Anderson's cluster bound for the quantum Blume–Capel model on the infinite kagome lattice

Each site is bonded to its four nearest neighbours. For spins 1, H = Σ J SᵢᶻSⱼᶻ + Σ D (Sᵢᶻ)² − Σ h Sᵢˣ. Enclose the ground-state energy per site, e₀, for
  (a) J = −1; D = 4; h = 3
  (b) J = −1; D = 1; h = 1
  (c) J = −1; D = 2; h = 5

Bounds are rounded outwards (lower ones down, upper ones up). Percentages come from the rounded numbers as printed.

(a) The lattice contains a triangle, with bonds 1–2, 1–3, 2–3. Let K be the same model on this cluster, with J = −2; D = 4; h = 3. Its couplings total ΣJ = −6, ΣD = 12, Σh = 9, which is what H has for 3 sites, counting half of each bond at a site. The lattice's symmetries reach every site and every bond, so all copies of K add up to a multiple of H. Hence e₀ is at least K's lowest level divided by that number of sites.

To avoid roots, write each coefficient as ψ times √2 for every site with Sᶻ = 0. No off-diagonal element is positive, so by Perron–Frobenius some ground state is nonnegative and has every symmetry. Up to the site permutations (1 2 3) and (1 2), and flipping all spins, the amplitudes (with their weights) are ψ₁ on ↑↑↑ (2), ψ₂ on ↑↑0 (12), ψ₃ on ↑↑↓ (6), ψ₄ on ↑00 (24), ψ₅ on ↑0↓ (12), ψ₆ on 000 (8). The weight w counts the configurations that share an amplitude, times 2 for each site with Sᶻ = 0. K is symmetric for the squared norm Σ wψ², and ⟨K⟩ = Σ wψ(Kψ)/Σ wψ². On the amplitudes, K acts as
  (Kψ)₁ = 6ψ₁ − 9ψ₂
  (Kψ)₂ = −(3/2)ψ₁ + 6ψ₂ − (3/2)ψ₃ − 6ψ₄
  (Kψ)₃ = −3ψ₂ + 14ψ₃ − 6ψ₅
  (Kψ)₄ = −3ψ₂ + 4ψ₄ − 3ψ₅ − 3ψ₆
  (Kψ)₅ = −3ψ₃ − 6ψ₄ + 10ψ₅
  (Kψ)₆ = −9ψ₄
For any positive ψ, the lowest level is a weighted average of the entry-by-entry ratios Kψ/ψ, as the overlap of ψ with that nonnegative ground state shows. So the least ratio is a lower bound (Barta). ψ = (17, 20, 8, 30, 14, 55) gives Kψ = (−78, −195/2, −32, −147, −64, −270), so e₀ ≥ (−54/11)/3 = −18/11 ≥ −1.6364.

For an upper bound, give every site the unnormalized amplitudes (1, 2√2, 1) on ↑, 0, ↓, with ⟨Sᶻ⟩ = 0, ⟨(Sᶻ)²⟩ = 1/5 and ⟨Sˣ⟩ = 4/5. With 2 bonds per site, e₀ ≤ 4·(1/5) − 3·(4/5) = −8/5 = −1.6.

Hence −1.6364 ≤ e₀ ≤ −1.6, a gap of 0.85% of the trial energy's depth below the spectrum's mean (at 8/3).

(b) The lattice contains a triangle, with bonds 1–2, 1–3, 2–3. Let K be the same model on this cluster, with J = −2; D = 1; h = 1. Its couplings total ΣJ = −6, ΣD = 3, Σh = 3, which is what H has for 3 sites.

Now
  (Kψ)₁ = −3ψ₁ − 3ψ₂
  (Kψ)₂ = −(1/2)ψ₁ − (1/2)ψ₃ − 2ψ₄
  (Kψ)₃ = −ψ₂ + 5ψ₃ − 2ψ₅
  (Kψ)₄ = −ψ₂ + ψ₄ − ψ₅ − ψ₆
  (Kψ)₅ = −ψ₃ − 2ψ₄ + 4ψ₅
  (Kψ)₆ = −3ψ₄
ψ = (67, 12, 2, 4, 2, 4) gives Kψ = (−237, −85/2, −6, −14, −2, −12), so e₀ ≥ (−85/24)/3 = −85/72 ≥ −1.1806.

For an upper bound, give every site the unnormalized amplitudes (6, √2, 0) on ↑, 0, ↓, with ⟨Sᶻ⟩ = 18/19, ⟨(Sᶻ)²⟩ = 18/19 and ⟨Sˣ⟩ = 6/19. With 2 bonds per site, e₀ ≤ −2·(18/19)·(18/19) + 18/19 − 6/19 = −420/361 ≤ −1.1634.

Hence −1.1806 ≤ e₀ ≤ −1.1634, a gap of 0.94% of the trial energy's depth below the spectrum's mean (at 2/3).

(c) The lattice contains a triangle, with bonds 1–2, 1–3, 2–3. Let K be the same model on this cluster, with J = −2; D = 2; h = 5. Its couplings total ΣJ = −6, ΣD = 6, Σh = 15, which is what H has for 3 sites.

Now
  (Kψ)₁ = −15ψ₂
  (Kψ)₂ = −(5/2)ψ₁ + 2ψ₂ − (5/2)ψ₃ − 10ψ₄
  (Kψ)₃ = −5ψ₂ + 8ψ₃ − 10ψ₅
  (Kψ)₄ = −5ψ₂ + 2ψ₄ − 5ψ₅ − 5ψ₆
  (Kψ)₅ = −5ψ₃ − 10ψ₄ + 6ψ₅
  (Kψ)₆ = −15ψ₄
ψ = (84, 70, 41, 70, 49, 84) gives Kψ = (−1050, −1745/2, −512, −875, −611, −1050), so e₀ ≥ (−25/2)/3 = −25/6 ≥ −4.1667.

For an upper bound, give every site the unnormalized amplitudes (3, 4√2, 3) on ↑, 0, ↓, with ⟨Sᶻ⟩ = 0, ⟨(Sᶻ)²⟩ = 9/25 and ⟨Sˣ⟩ = 24/25. With 2 bonds per site, e₀ ≤ 2·(9/25) − 5·(24/25) = −4.08.

Hence −4.1667 ≤ e₀ ≤ −4.08, a gap of 1.6% of the trial energy's depth below the spectrum's mean (at 4/3).